The Ising ferromagnet in a field on the martini lattice, from its Lee–Yang zeros

The infinite martini lattice has sites A, B, C and D in each cell (r₁,r₂). The bonds are A–B, A–C, A–D(0,−1), B–C, B–D(−1,0), C–D and their translates, where a bare letter means cell 0. Relative to all spins up, each bond of unlike spins has weight u = e^(−2βJ) = 1/4, and each down spin z = e^(−2βh) = 1/2. Bound p = lim (ln Z)/N per site.

Bounds, including that on the zeros' angle, are rounded outwards (lower ones down, upper ones up). Gaps come from the printed numbers.

By Lee and Yang all zeros lie at z = e^(iθ), so p is the mean of g(x) = ½ ln(1/4 + (1/2)x) over x = 2 − 2cos θ in [0, 4], and g's derivatives alternate in sign. The cluster expansion p = Σ bₖzᵏ gives cₖ = ⟨cos kθ⟩ = −k bₖ, and then ⟨x⟩ = 2 − 2c₁, ⟨x²⟩ = 6 − 8c₁ + 2c₂, and so on.

A cell has four sites of coordination 3, six bonds, one triangle and no four-rings. Expanding the density of down spins on Weitz's tree of self-avoiding walks gives:
b₁ = u³, so c₁ = −1/64
b₂ = (3/2)u⁴ − 2u⁶, so c₂ = −11/1024
b₃ = (1/4)u³ + (9/4)u⁵ − (33/4)u⁷ + (73/12)u⁹, so c₃ ≈ −0.01687
b₄ = (3/4)u⁴ + (5/2)u⁶ − (99/4)u⁸ + (87/2)u¹⁰ − (89/4)u¹², so c₄ ≈ −0.01281
b₅ = (9/4)u⁵ − (3/2)u⁷ − (241/4)u⁹ + (801/4)u¹¹ − 231u¹³ + (1809/20)u¹⁵, so c₅ ≈ −0.009601
b₆ = (55/8)u⁶ − (111/4)u⁸ − (807/8)u¹⁰ + 719u¹² − (11559/8)u¹⁴ + (4965/4)u¹⁶ − (9451/24)u¹⁸, so c₆ ≈ −0.007180
The next cₖ are about −0.00853, −0.00735, −0.00590, −0.00512, −0.00545, −0.00540, −0.00479, −0.00451.

For k = 0, 1, …, the moments mₖ = ⟨xᵏ⟩ begin 1, 65/32, 3125/512, then about 20.3736, 71.3927, 257.266. The means of (4 − x)xᵏ begin 63/32, 1035/512, 2118375/524288, then about 10.1016, 28.3053. These means, and the rules and series below, use the unrounded cₖ.

A Gauss, Radau or Lobatto rule replaces the spectrum by a few weighted nodes with the same moments up to order K, fixing none, one or both ends of x's range as nodes. The others are the roots of a polynomial that is orthogonal under the weight which vanishes at those ends. The rule integrates a Hermite interpolant of g, whose remainder has one sign, so rules with a node at 0 give lower bounds and the others upper bounds.
K = 1: Lobatto gives (63/128) g(0) + (65/128) g(4) ≈ −0.3412 + 0.2059, so p ≥ −0.136.
   Gauss gives g(65/32), so p ≤ 0.118.
K = 2: Radau gives (81/250) g(0) + (169/250) g(625/208) ≈ −0.225 + 0.190, so p ≥ −0.035.
   Radau gives (49/74) g(115/112) + (25/74) g(4) ≈ −0.089 + 0.137, so p ≤ 0.048.
K = 3: Lobatto gives 0.2393 g(0) + 0.5054 g(1.999) + 0.2553 g(4) ≈ −0.1659 + 0.0563 + 0.1035, so p ≥ −0.007.
   Gauss, from the roots of 16384x² − 66080x + 34225, gives 0.4948 g(0.6103) + 0.5052 g(3.423) ≈ −0.1456 + 0.1702, so p ≤ 0.025.
K = 4: Radau, from the roots of x² − 5.00274x + 5.00220, gives 0.1887 g(0) + 0.4048 g(1.381) + 0.40649 g(3.6215) ≈ −0.1308 − 0.0124 + 0.1470, so p ≥ 0.003.
   Radau, from the roots of x² − 3.0297x + 1.0585, gives 0.3938 g(0.4030) + 0.40215 g(2.6267) + 0.20406 g(4) ≈ −0.15657 + 0.08985 + 0.08274, so p ≤ 0.017.

Gaps are relative to the last row's midpoint, p ≈ 0.0102, and some odd K are skipped.
K | p ≥ | p ≤ | gap/p
5 | 0.0075 | 0.0127 | 51%
6 | 0.0090 | 0.0113 | 23%
7 | 0.00966 | 0.01062 | 9.4%
8 | 0.00993 | 0.01036 | 4.2%
10 | 0.010108 | 0.010195 | 0.85%
12 | 0.010143 | 0.010162 | 0.19%
14 | 0.0101503 | 0.0101544 | 0.040%
These rules and 14 exact moments took 0.5 s. Up to K = 3 the lower rules don't beat the trivial p ≥ 0. The cluster expansion begins with about 0.007813 + 0.001343 + 0.0007029 + 0.0002002 ≈ 0.01006. Over a range of z, until the bounds grow wide, K = 8 gives:
z | p ≥ | p ≤
1/10 | 0.001622 | 0.001623
1/4 | 0.004344 | 0.004345
1/2 | 0.00993 | 0.01036

The magnetization is M = ⟨(3/4)/(1/4 + (1/2)x)⟩. That function's derivatives have the opposite signs, so the K = 14 rules swap sides and give 0.97206 ≤ M ≤ 0.97219. The lowest node of the upper rule for p, x = 0.0487, proves that zeros come within 0.222 radians of z = 1.